Bounds along a uniform stretch of Be₂H⁷⁺ (equilateral triangle)

Two electrons move in the continuum around fixed nuclei: Be(1), Be(2) and H form an equilateral triangle of side R. In atomic units Ĥ = h₁ + h₂ + 1/r₁₂ + 24/R, with h = −∇²/2 − 4/r_Be(1) − 4/r_Be(2) − 1/r_H, and the last term of Ĥ is the Coulomb energy among the centres. The point group is C2v, with Be(1) at (0, 0.50, −0.10)R, Be(2) at (0, −0.50, −0.10)R and H at (0, 0, 0.77)R. Enclose the lowest singlet and triplet at R = 0.5, 0.8 and 1.5, and the two-electron levels between those sizes.

Bounds are rounded outwards (lower ones down, upper ones up), with a²L rounded down and the tangents' coefficients up. Gaps come from the printed numbers.

Certified lower bounds on the lowest few levels of h are:

R | 1a₁ | 1b₂ | 2a₁ | 3a₁ | 1b₁
0.5 | −19.788 | −12.391 | −8.873 | −6.861 | −8.264
0.8 | −15.475 | −12.440 | −7.730 | −5.860 | −7.125
1.5 | −11.544 | −11.188 | −6.008 | −5.477 | −5.406

The electrons' repulsion is positive, so filling those levels gives a lower bound, called bare. Bazley's bound restores part of the repulsion, by the Cauchy–Schwarz inequality 1/r₁₂ ≥ (Q r₁₂ Q)⁻¹ on a set Q of orbital pairs. Correlated Gaussians give the upper bound. If that lies below Bazley's bound ρ on the next level of the same symmetry (or a later one, if several are treated together), their residual, weighted by the inverse kinetic energy, gives a third lower bound (Temple and Lehmann). The lowest singlet has no node and so is totally symmetric, while for other spins the lower bounds are taken over every symmetry and Gaussians are tried in the likeliest. The leading configurations' weights are uncertified. These first tables omit the Coulomb energy among the centres, and give in brackets the gap to the upper bound as a share of the trial function's mean electron repulsion W.

R | lowest singlet found | W | bare | Bazley | ρ | best enclosure
0.5 | ¹A₁ (1a₁)² over 99% | 2.478 | −39.576 | −37.157 (6.6%) | −26.976 | [−36.9923006, −36.9922903] (0.00042%)
0.8 | ¹A₁ (1a₁)² 98% | 1.811 | −30.950 | −29.120 (6.0%) | −23.139 | [−29.0112346, −29.0112162] (0.0010%)
1.5 | ¹A₁ (1a₁)² 70%, (1b₂)² 29% | 0.757 | −23.088 | −22.127 (2.3%) | −16.604 (above two levels) | [−22.109873, −22.109846] (0.0036%)

R | lowest triplet found | W | bare | Bazley | ρ | best enclosure
0.5 | ³B₂ 1a₁ 1b₂ over 99% | 1.591 | −32.179 | −30.591 (2.3%) | −23.883 | [−30.5551728, −30.5551349] (0.0024%)
0.8 | ³B₂ 1a₁ 1b₂ over 99% | 1.221 | −27.915 | −26.697 (2.1%) | −19.507 | [−26.6718494, −26.6718379] (0.00094%)
1.5 | ³B₂ 1a₁ 1b₂ over 99% | 0.689 | −22.732 | −22.041 (1.4%) | −16.362 | [−22.0316505, −22.0316328] (0.0026%)

R | triplet − singlet with Bazley's bounds | with the best
0.5 | [6.4012903, 6.6018651] | [6.4371175, 6.4371657]
0.8 | [2.3142162, 2.4481621] | [2.3393668, 2.3393967]
1.5 | [0.068846, 0.0953672] | [0.0781955, 0.0782402]

Scaling lengths by R turns R²Ĥ into a kinetic energy plus R times a fixed potential, so for the total energy R²E is concave. At each size a, adding the centres' unrounded energy gives totals L ≤ E ≤ U. Chords of a²L bound R²E from below, and the trial function, of kinetic energy T, gives the tangent a²T + a(U − T)R from above. U is raised by 0.0001, which covers the rounding of T for R ≥ a/2.

a | singlet [L, U] | T | a²L | tangent | halfway to the next size
0.5 | [11.0076, 11.0079] | 18.3518 | 2.7519 | 4.5880 − 3.6719R | E(0.65) ∈ [4.0, 5.3]
0.8 | [0.9887, 0.9889] | 14.0757 | 0.6327 | 9.0085 − 10.4694R | E(1.15) ∈ [−5.0, −2.2]
1.5 | [−6.1099, −6.1097] | 15.3525 | −13.7473 | 34.5432 − 32.1933R | —

a | triplet [L, U] | T | a²L | tangent | halfway to the next size
0.5 | [17.4448, 17.4450] | 22.3520 | 4.3612 | 5.5880 − 2.4535R | E(0.65) ∈ [7.6, 9.4]
0.8 | [3.3281, 3.3283] | 18.4392 | 2.1299 | 11.8011 − 12.0887R | E(1.15) ∈ [−4.4, −1.5]
1.5 | [−6.0317, −6.0315] | 16.0052 | −13.5714 | 36.0117 − 33.0550R | —